Bose–Hubbard model on the zigzag chain at filling 3

Each site of the infinite zigzag chain (short bonds join i to i + 1, and long bonds i to i + 2) holds any number of bosons, n = b†b. A site has 2 short bonds and 2 long bonds.
H = −Σ_short K_ij − 0.1 Σ_long K_ij + Σ u_i, with K_ij = b_i†b_j + h.c. and u = 3n(n − 1).
Bound e, the lowest energy per site at mean density ⟨n⟩ = 3.

Bounds and percentage ranges are rounded outwards (lower ends down, upper ends up). Gaps and other percentages come from the printed numbers.

Anderson's bound writes H as a sum of overlapping cluster Hamiltonians h, each at least its lowest level. A chemical potential handles the density: replacing u by v = u − 12n shifts e by −36. Each h conserves N = Σ n, so small N can be diagonalized (levels at or near the minimum are rounded down, to certified floors). For the tail of large N, h is bounded by a sum of one-site floors, since ±K_ij ≤ n_i + n_j.
A short bond has h = −K₁₂ + (5/11)(v₁ + v₂). On |3, 3⟩, |4, 2⟩, |5, 1⟩, |6, 0⟩ (symmetrized) it is [−180/11, −2√6, 0, 0; −2√6, −150/11, −√10, 0; 0, −√10, −60/11, −√6; 0, 0, −√6, 90/11]. For N = 0…7 the lowest levels are 0, −6.455, −11.966, −16.019, −18.82, −20.244, −20.3453, −19.086. For whole n the floor is (15/11)n² − (86/11)n ≥ 2n − 192/11 on each end, so h ≥ 2N − 384/11, which is at least −18.9091 from N = 8 on.
A long bond has 0.1 times the h of a short bond.
So e ≥ 36 − 20.3453 − 2.0346 ≥ 13.620.

For the star of bonds around a site, let h be 0.61u − 8.3n at the centre, plus the mean of 0.37u − 4.89n − K over its 2 short neighbours, plus the mean of 0.02u − 0.24n − 0.1K over its 2 long neighbours. For N = 0…18 the lowest levels are 0, −8.385, −13.344, −16.514, −19.236, −21.453, −23.173, −24.418, −25.168, −25.479, −25.655, −25.798, −25.907, −25.984, −26.031, −26.0487, −26.036, −25.994, −25.923, and none is below −25.823 from there to N = 29. For whole n the floor is 1.83n² − 11.23n ≥ 0.38n − 18.36 on the centre, 0.555n² − 3.5n ≥ 0.38n − 6.645 on each of 2 tips and 0.03n² − 0.2n ≥ 0.38n − 2.8 on each of 2 tips, so h ≥ 0.38N − 37.25, which is at least −25.85 from N = 30 on. The stars add up to H with u replaced by u − 13.43n, so e ≥ 40.29 − 26.0487 ≥ 14.241.

Trial states bound e from above. The best Gutzwiller product of one-site states that was found has probabilities P(0), P(1), … ≈ <0.001, 0.018, 0.235, 0.504, 0.216, 0.026, 0.001, <0.001, … with |⟨b⟩| = 1.53. From its unrounded amplitudes, on-site energy 19.9258 and hopping −5.1626 give e ≤ 14.764. Products of clusters of 2 sites, holding 1/2 of the short bonds, give 14.655. Matrix-product states of bond dimension 2, 4, 8 and 12 give 14.494, 14.438, 14.431 and 14.431.

In the table, a cluster's bonds first have equal weights within a class, each with its share of its ends. Then each u, n and bond gets its own weight. The chemical potential is optimized for every entry. Sectors up to the listed N are certified one by one, on symmetric states, which hold the lowest level by Perron–Frobenius. A star's rim is the bonds among its tips. An asterisk means that the tail's floor is reached, so a higher N could do better. Gaps from the reweighted bounds to 14.431 are relative to T = 5.33, the size of the hopping energy in the matrix-product state.
clusters | sites | N ≤ | states in the largest sector | e ≥ (equal) | e ≥ (reweighted) | gap | seconds
bonds | 2, 2 | 24 | 13 | 13.620 | 13.620 | 15% | 0.1
triangles | 3 | 13 | 56 | 14.036 | 14.051 | 7.1% | 0.1
two triangles on one bond | 4 | 16 | 489 | 14.186 | 14.219 | 4.0% | 0.4
stars | 5 | 31 | 14688 | 14.222 | 14.242 | 3.5% | 15
stars with their rims | 5 | 25 | 11921 | 14.254 | 14.296 | 2.5% | 7
6 consecutive sites | 6 | 24 | 59423 | 14.293 | 14.331* | 1.9% | 35

For the 6 consecutive sites, leaving the weights of n, of u or of the bonds unoptimized gives 14.301, 14.298 or 14.299. With all weights free, also making equivalent sites agree on every P(n) up to n = 6 gives 14.334. Thus 14.334 ≤ e ≤ 14.431, and the Gutzwiller bound is too high by 6.2% to 8.1% of T.

With the hopping scaled by s, using reweighted two triangles on one bond:
s | e ≥ | Gutzwiller e ≤ | its largest |⟨b⟩|
1/4 | 17.689 | 17.948 | 0.89
1/2 | 16.759 | 17.137 | 1.37
3/4 | 15.547 | 16.012 | 1.48
5/4 | 12.828 | 13.441 | 1.57
3/2 | 11.395 | 12.069 | 1.59
2 | 8.443 | 9.220 | 1.62
As e is concave in s, the true hopping energy at s = 1 is at least (8.443 − 14.431)/1 = −5.988 and at most (14.431 − 16.759)/0.5 = −4.656.